Freezing one spin at a time: a lower bound for a C₁₄H₁₄ dication with one hexagon in the Hubbard model

The neutral parent is C₁₄H₁₄, with the SMILES [CH2]C(=CC=C)C1=C([CH2])C(=C)C=CC1=C. Its 14 carbons, numbered in that order, have one π orbital each, and the 14 bonds are 1–2–3–4–5, 6–7–8, 9–10, 11–12–13–14, 2–6, 6–13, 7–9 and 9–11. The Hamiltonian is H = −t Σ hᵢⱼ + U Σ nᵢ↑nᵢ↓, where hᵢⱼ = Σσ (c†ᵢσ cⱼσ + h.c.) hops along a bond. Here t = 1 and U = 2, so energies are in units of t.

We bound E₀, the lowest energy of this finite lattice model with 12 π electrons, from below using only 14×14 matrices.

Bounds are rounded outwards (lower ones down, upper ones up), unless marked “about”. Gaps and percentages come from the printed numbers.

The Hückel levels are ±2.380, ±1.825, ±1.515, ±1.290, ±0.933, ±0.419 and 0 (twice), so 12 free electrons close a shell below a gap of 0.419. Minimizing the one-body part and the interaction separately gives about −16.72. From above, the best determinant found, with Sᶻ = 1, gives −11.546 and a matrix-product state of bond dimension 200 gives E₀ ≤ −12.445, a correlation energy of 0.899.

Every multiplet has a state with six electrons of each spin. Write H = H↑ + H↓, where H↑ has the up spins' one-body terms and half of the interaction. The down electrons don't move in H↑ (a Falicov–Kimball model), so its minimum is found by freezing them on six atoms, raising those by 1, and filling the lowest six levels. H↓ has the same minimum. There are 3,003 patterns, and all were bounded in interval arithmetic in 0.3 s. These are the lowest eight and the highest two. A bond is cut if just one of its ends holds a frozen electron.

frozen on | equivalent patterns | bonds cut | moving electrons there | energy ≥
{1, 3, 5, 6, 8, 14} | 1 | 9 | 1.20 | −6.7853
{1, 3, 5, 8, 12, 14} | 1 | 8 | 1.18 | −6.7542
{1, 5, 6, 8, 12, 14} | 1 | 9 | 1.21 | −6.7197
{1, 3, 5, 8, 9, 14} | 1 | 9 | 1.23 | −6.7172
{1, 3, 5, 6, 10, 14} | 1 | 9 | 1.23 | −6.7160
{1, 3, 6, 8, 12, 14} | 1 | 10 | 1.24 | −6.7043
{1, 3, 5, 6, 12, 14} | 1 | 10 | 1.27 | −6.7041
{1, 3, 5, 6, 8, 10} | 1 | 9 | 1.25 | −6.7007
{4, 7, 9, 11, 12, 13} | 1 | 7 | not unique | −5.7231
{2, 7, 9, 11, 12, 13} | 1 | 8 | not unique | −5.7144

With {1, 3, 5, 6, 8, 14} frozen, the filled levels are −2.161, −1.526, −1.348, −0.965, −0.574 and −0.212, and the next is 0.735. Before rounding, the filled levels add up to the table's first energy, so E₀ ≥ 2×(−6.7853) = −13.5706. That closes 74% of the distance from −16.72 to the upper bound and leaves 125% of the correlation energy.

Nothing yet makes the frozen and the moving electrons share one density, as the two spins do at Sᶻ = 0 in any multiplet. Adding Σ wᵢ(nᵢ↑ − nᵢ↓) to H↑ and subtracting it from H↓ leaves H unchanged, and keeps the halves mirror images. A moving electron now pays wᵢ and a frozen one −wᵢ. The table gives densities per spin and atom for the pattern above, each rounded on its own, and tuned values of w, with w₁ = 0.

atom | frozen | moving | trial state | w
1 | 1 | 0.16 | 0.35 | 0
2 | 0 | 0.66 | 0.45 | 0.15
3 | 1 | 0.23 | 0.34 | 0.04
4 | 0 | 0.68 | 0.44 | 0.14
5 | 1 | 0.19 | 0.36 | 0.03
6 | 1 | 0.27 | 0.38 | 0.07
7 | 0 | 0.64 | 0.46 | 0.15
8 | 1 | 0.18 | 0.41 | 0.02
9 | 0 | 0.48 | 0.49 | 0.14
10 | 0 | 0.66 | 0.47 | 0.04
11 | 0 | 0.57 | 0.48 | 0.11
12 | 0 | 0.47 | 0.49 | 0.12
13 | 0 | 0.63 | 0.46 | 0.15
14 | 1 | 0.17 | 0.41 | 0.01

lowest patterns now | bonds cut | filled levels' sum ≥ | Σw over the pattern | energy ≥
{2, 5, 8, 9, 12, 14} | 11 | −5.9125 | 0.47 | −6.3825
{1, 3, 6, 8, 9, 12} | 12 | −5.9923 | 0.39 | −6.3823
{4, 8, 9, 10, 12, 14} | 8 | −5.9111 | 0.47 | −6.3811
{1, 3, 6, 9, 12, 14} | 12 | −6.0004 | 0.38 | −6.3804
{1, 5, 6, 8, 9, 12} | 11 | −6.0004 | 0.38 | −6.3804
{1, 3, 5, 6, 9, 12} | 12 | −5.9802 | 0.4 | −6.3802

So E₀ ≥ 2×(−6.3825) = −12.7650, and the gap shrinks by 72%, to 36% of the correlation energy. For other U and electron numbers N the same steps give:

U | N | a lowest pattern at w = 0 | bonds cut | E₀ ≥ | with tuned w | E₀ ≤ (determinant)
−4 | 12 | {2, 4, 7, 10, 11, 13} | 14 | −33.124 | −32.594 | −30.446
0.5 | 12 | {1, 3, 5, 6, 8, 14} | 9 | −15.780 | −15.490 | −15.392
4 | 12 | {1, 3, 5, 8, 12, 14} | 8 | −11.688 | −10.635 | −8.113
8 | 12 | {1, 3, 5, 8, 12, 14} | 8 | −9.841 | −8.715 | −5.502
16 | 12 | {1, 3, 5, 8, 12, 14} | 8 | −8.478 | −7.650 | −4.474
2 | 10 | {1, 5, 8, 10, 14} | 5 | −14.200 | −13.022 | −12.094
2 | 14 | {1, 3, 5, 7, 10, 11, 13} | 13 | −11.868 | −11.868 | −10.431